The ground-state spin of Mn₁₀ as a 10-site fragment of the face-centred cubic lattice

Sites 1, 4, 5, 8, 9, 10 are Mn³⁺ (s = 2); sites 2, 3, 6, 7 are Mn⁴⁺ (s = 3/2). H = Σ J Sᵢ·Sⱼ over 18 bonds (model values, cm⁻¹):
J = 40 on 1–2, 2–3, 2–5, 2–6, 2–7, 3–4, 3–6, 3–7, 3–8, 5–6, 6–7, 6–9, 7–8, 7–10
J = −4 on 1–5, 4–8, 5–9, 8–10
Without diagonalizing, which total spin from 0 to 18 has the least energy E(S)? M is the total Sᶻ.

Bounds are rounded outwards (lower ones down, upper ones up). Differences and the percentage come from the printed bounds.

Lieb–Mattis fails on the loop 2–3–6–2, with its 3 antiferromagnetic bonds. A best collinear state turns 2, 4, 6, 8, 10 down and frustrates 2–6, 3–7, for an energy −1564 + 2×180 = −1204 and |M| = 0.

S(A) sums the spins on the sites A, and a ⊗ b → c gives the sizes of two spins and of their sum. In a coupled state Sᵢ acts as gᵢS(A) (projection theorem), with g = 1 at first. Joining A to B adds the energy K times the product S(A)·S(B), where K = Σ J gᵢgⱼ over the bonds between them:
  Align S(2,4,8) to 11/2: g = 3/11 for s = 3/2 and 4/11 for s = 2, inner bonds −4×4 = −16.
  Align S(5,7,9) to 11/2: g = 3/11 for s = 3/2 and 4/11 for s = 2, inner bonds −4×4 = −16.
  S(5,7,9) with S₆, 11/2 ⊗ 3/2 → 4: product (20 − 35.75 − 3.75)/2 = −9.75, K = 2×40×(4/11) + 40×(3/11) = 40, energy −390; g scales by (35.75 − 9.75)/20 = 13/10 and −3/10.
  S₁ with S(5,6,7,9), 2 ⊗ 4 → 6: product (42 − 6 − 20)/2 = 8, K = −4×(26/55) = −104/55, energy −832/55; g scales by (6 + 8)/42 = 1/3 and 2/3.
  S(1,5,6,7,9) with S₁₀, 6 ⊗ 2 → 4: product (20 − 42 − 6)/2 = −14, K = 40×(13/55) = 104/11, energy −1456/11; g scales by (42 − 14)/20 = 7/5 and −2/5.
  S(1,5,6,7,9,10) with S₃, 4 ⊗ 3/2 → 11/2: product (35.75 − 20 − 3.75)/2 = 6, K = 40×(−7/25) + 40×(91/275) = 112/55, energy 672/55; g scales by (20 + 6)/35.75 = 8/11 and 3/11.
  S(1,3,5,6,7,9,10) with S(2,4,8), 11/2 ⊗ 11/2 → 0: product (0 − 35.75 − 35.75)/2 = −35.75, K = 13576/605, energy −44122/55.
So min E ≤ −2×16 − 390 − 832/55 − 1456/11 + 672/55 − 44122/55 = −74772/55, with S = 0. A matrix-product state certifies E(0) ≤ −1407.8. Any sector with a lower bound above that is out.

Split H − 128M into solvable pieces, whose minima add up to a lower bound. M′ is a piece's own M:
  24 S₁·S₂ − 56M′ is least at 2 ⊗ 3/2 → 3/2: 24×(−3) − 56×(3/2) = −156; likewise S₃·S₄, S₆·S₉ and S₇·S₁₀
  −4 S₁·S₅ is least at 2 ⊗ 2 → 4: 4×(−4) = −16; likewise S₄·S₈, S₅·S₉ and S₈·S₁₀
  16 S₂·S(1,5) − 56M′ is least at 3/2 ⊗ 4 → 5/2: 16×(−7.5) − 56×(5/2) = −260; likewise S₃·S(4,8), S₆·S(5,9) and S₇·S(8,10)
  8 S(2,5,6)² − 16M′ is least at spin 0: 8×0 − 16×0 = 0; likewise S(3,7,8)²
  12 S(2,3,6,7)² is least at spin 0: 12×0 = 0
  8 S(2,6)·S(3,5,7) is least at 3 ⊗ 5 → 2: 8×(−18) = −144; likewise S(3,7)·S(2,6,8)
Bonds in several pieces get their full J: 24 + 16 = 40 on 1–2, 2–6; 24 + 2×8 = 40 on 2–3; 2×16 + 8 = 40 on 2–5 (and bonds equivalent by symmetry). The pieces' fields total 2×56 = 112 on 1, 4, 9, 10; 2×56 + 16 = 128 on 2, 3, 5, 6, 7, 8. The field missing on single spins costs at most 4×16×2 = 128. Subtract the squares' s(s+1) terms, 396. The sum is −4×156 − 4×16 − 4×260 − 2×144 − 128 − 396 = −2540, so at M = S, E(S) ≥ −2540 + 128S. That reaches −1407.8 at S ≈ 8.85, and excludes S ≥ 9.

A moment bound minimizes ⟨H⟩ requiring only ⟨O†O⟩ ≥ 0 for spin polynomials O of a given degree (at degree 3, scalars and vectors on connected sites), and that S² acts as S(S+1) in the moments used. Optimality adds two facts about a sector's lowest state: ⟨[H, Sᵢ·Sⱼ×Sₖ]⟩ = 0, and ⟨[O, [H, O]]⟩ ≥ 0 for O = Σ c Sᵢ·Sⱼ. Certified bounds on E(S) (costs are for S = 0), with a dash where one wasn't run:
S | multiplets | degree 1 (12 moments, <0.1 s) ≥ | degree 2 (197, 0.1 s) ≥ | + optimality (197, 0.3 s) ≥ | + degree 3 (958, 2 s) ≥ | trial ≤
0 | 10,300 | −1913.9 | −1410.9 | −1410.2 | −1408.0 | −1407.8
1 | 29,325 | −1908.2 | −1406.5 | −1405.7 | −1403.2 | −1402.9
2 | 44,005 | −1896.6 | −1397.3 | – | – | –
3 | 52,585 | −1878.8 | −1383.0 | – | – | –
4 | 54,645 | −1854.3 | −1362.9 | – | – | –
5 | 51,035 | −1822.3 | −1336.2 | – | – | –
6 | 43,481 | −1781.9 | −1301.1 | – | – | –
7 | 34,029 | −1731.4 | −1254.2 | – | – | –
8 | 24,525 | −1668.8 | −1188.5 | – | – | –
The spins not listed are already excluded.

Degree 1 removes none; degree 2 removes S = 1 to 8. E(0) is enclosed to 0.2 cm⁻¹ (0.014% of 1407.8). So the ground state has S = 0, as the collinear state suggests. The lowest level of another spin lies between −1403.2 + 1407.8 = 4.6 and −1402.9 + 1408 = 5.1 cm⁻¹ higher.

Uncertified, symmetrized ⟨Sᵢ·Sⱼ⟩ at S = 0 in the last relaxation (trial state in brackets), for one bond of each symmetry class: −3.75 (−3.75) on 1–2, 3.86 (3.86) on 1–5, −2.22 (−2.22) on 2–3, −3.39 (−3.39) on 2–5, 1.90 (1.90) on 2–6.